Enclosing the natural occupation numbers of HAlCl

HAlCl lies in the yz plane, with z pointing from Al to Cl and H on the +y side. It has Al–H = 1.61 Å, Al–Cl = 2.13 Å and ∠HAlCl = 116°. Ĥ is the Coulomb Hamiltonian of 9 electrons (22 more are frozen) in 8 orbitals: 10a′² 11a′² 3a″² 12a′² 13a′¹ of Hartree–Fock (ROHF) in cc-pVDZ, and the 3 virtual combinations closest to the STO-3G space. Its rounded integrals define a finite-basis problem, not the continuum one. Energies are in mEh, with totals counted from E(ROHF) = −702.036 Eh. The spin-averaged Fock levels are 10a′ −563 (50% on Cl), 11a′ −479 (54% on Cl), 3a″ −461 (96% on Cl), 12a′ −452 (75% on Cl), 13a′ −142 (88% on Al), 4a″ 171 (96% on Al), 14a′ 347 (76% on Al) and 15a′ 467 (68% on Al). Percentages are uncertified weights of orbitals on atoms and, below, of vectors in excitations i → a of the ROHF determinant (only the largest are listed).

ψ is the lowest of 1204 ²A′ states (in Cs), and n₁ ≥ … ≥ n₈ are the eigenvalues of its spin-summed one-electron density matrix. Given sharp floors L under its energy and β under the next level, bound them from the energies E and occupations of trial states φ: configuration interaction truncated by excitation rank. Bounds are rounded outwards. Widths are taken from the printed bounds; other table entries, intermediate steps and diagnostics use unrounded values.

As an exception, sums of occupations come from their rounded bounds. The margin (±) from Weyl's inequality is rounded up.

The second ²A′ level (58% 12a′ → 13a′), rounded down, is β = 194. A verified Cholesky factorization of Ĥ − β plus a rank-one term proves that only ψ lies below it (this step needs the whole matrix, and is not timed below). A converged Temple bound gives L ≈ −23.131. By Eckart, the angle between φ and ψ has sin²θ ≤ (E − L)/(β − L). Half of any orbital's occupation is a probability, sin²α, and no measurement separates two states by more than their angle, so α moves by at most θ. By min–max this holds for each n_k.

CISD lies 0.68780 above L, so θ ≤ arcsin √(0.68780/217.131) ≈ 0.05632. Its n₆ = 0.0204 has α = 0.1013, so ψ's lies between 2 sin²(0.1013 − θ) and 2 sin²(0.1013 + θ), in [0.004, 0.050]. Its n₄ = 1.9758 has α = 1.4605, so ψ's lies between 2 sin²(1.4605 − θ) and 2 sin²(1.4605 + θ), in [1.945, 1.995]. Weyl's inequality with the trace distance gives only n₆ = 0.0204 ± 0.113, which does not even prove it positive. The last column divides by the uncertified true n₆ = 0.0215.
φ | dimension | ms to find φ | E − L | θ ≤ | true θ (uncertified) | n₄ of φ | of ψ | n₆ of φ | of ψ | width/n₆
ROHF | 1 | <0.1 | 23.1 | 0.333 | 0.16 | 2 | [1.786, 2] | 0 | [0, 0.214] | 10
CIS | 20 | 0.2 | 21.6 | 0.321 | 0.15 | 1.9971 | [1.753, 2] | 0.0029 | [0, 0.247] | 11
CISD | 148 | 1 | 0.688 | 0.0564 | 0.021 | 1.9758 | [1.945, 1.995] | 0.0204 | [0.004, 0.050] | 2.1
CISDT | 504 | 21 | 0.148 | 0.0262 | 0.0083 | 1.9748 | [1.961, 1.986] | 0.0212 | [0.011, 0.034] | 1.1
CISDTQ | 936 | 120 | 0.00470 | 0.00466 | 0.0012 | 1.9744 | [1.9722, 1.9765] | 0.0215 | [0.0195, 0.0235] | 0.19

With CISDTQ's θ ≤ 0.00466:
occupation | φ's natural orbital | in φ | α | in ψ
n₁ | 64% 12a′ | 1.9984 | 1.5423 | [1.9977, 1.9989]
n₂ | 100% 3a″ | 1.9963 | 1.5278 | [1.9954, 1.9971]
n₃ | 64% 10a′ | 1.9907 | 1.5024 | [1.9893, 1.9919]
n₄ | 37% 11a′ | 1.9744 | 1.4574 | [1.9722, 1.9765]
n₅ | 100% 13a′ | 0.9995 | 0.7851 | [0.990, 1.009]
n₆ | 66% 15a′ | 0.0215 | 0.1038 | [0.0195, 0.0235]
n₇ | 100% 4a″ | 0.0104 | 0.0722 | [0.0091, 0.0118]
n₈ | 66% 14a′ | 0.0089 | 0.0667 | [0.0077, 0.0102]

The weak occupations, from n₆ on, add up to [0.0363, 0.0455], while 9 less the others gives [0.026, 0.056]. Between 0.02 and 1.98, a common rule for choosing active orbitals, lie n₄ to n₅, and n₆ remains undecided. Lowering L by 0.1 would widen n₆ to [0.013, 0.032], by 1 to [0.002, 0.059] and by 10 to [0, 0.193].

Varying Al–Cl, with new orbitals, CISDTQ gives:
Al–Cl | E − L | β − L | θ ≤ | n₄ of φ | of ψ | n₆ of φ | of ψ
1.90 Å | 0.00393 | 228 | 0.00416 | 1.9766 (12a′) | [1.9748, 1.9784] | 0.0199 (14a′) | [0.0182, 0.0216]
2.13 Å | 0.00470 | 217 | 0.00466 | 1.9744 (11a′) | [1.9722, 1.9765] | 0.0215 (15a′) | [0.0195, 0.0235]
2.50 Å | 0.00545 | 175 | 0.00558 | 1.9706 (10a′) | [1.9678, 1.9732] | 0.0241 (15a′) | [0.0217, 0.0266]
2.90 Å | 0.00487 | 117 | 0.00645 | 1.9663 (10a′) | [1.9628, 1.9695] | 0.0263 (15a′) | [0.0234, 0.0294]
3.40 Å | 0.00337 | 70 | 0.00694 | 1.9615 (10a′) | [1.9575, 1.9652] | 0.0274 (15a′) | [0.0242, 0.0308]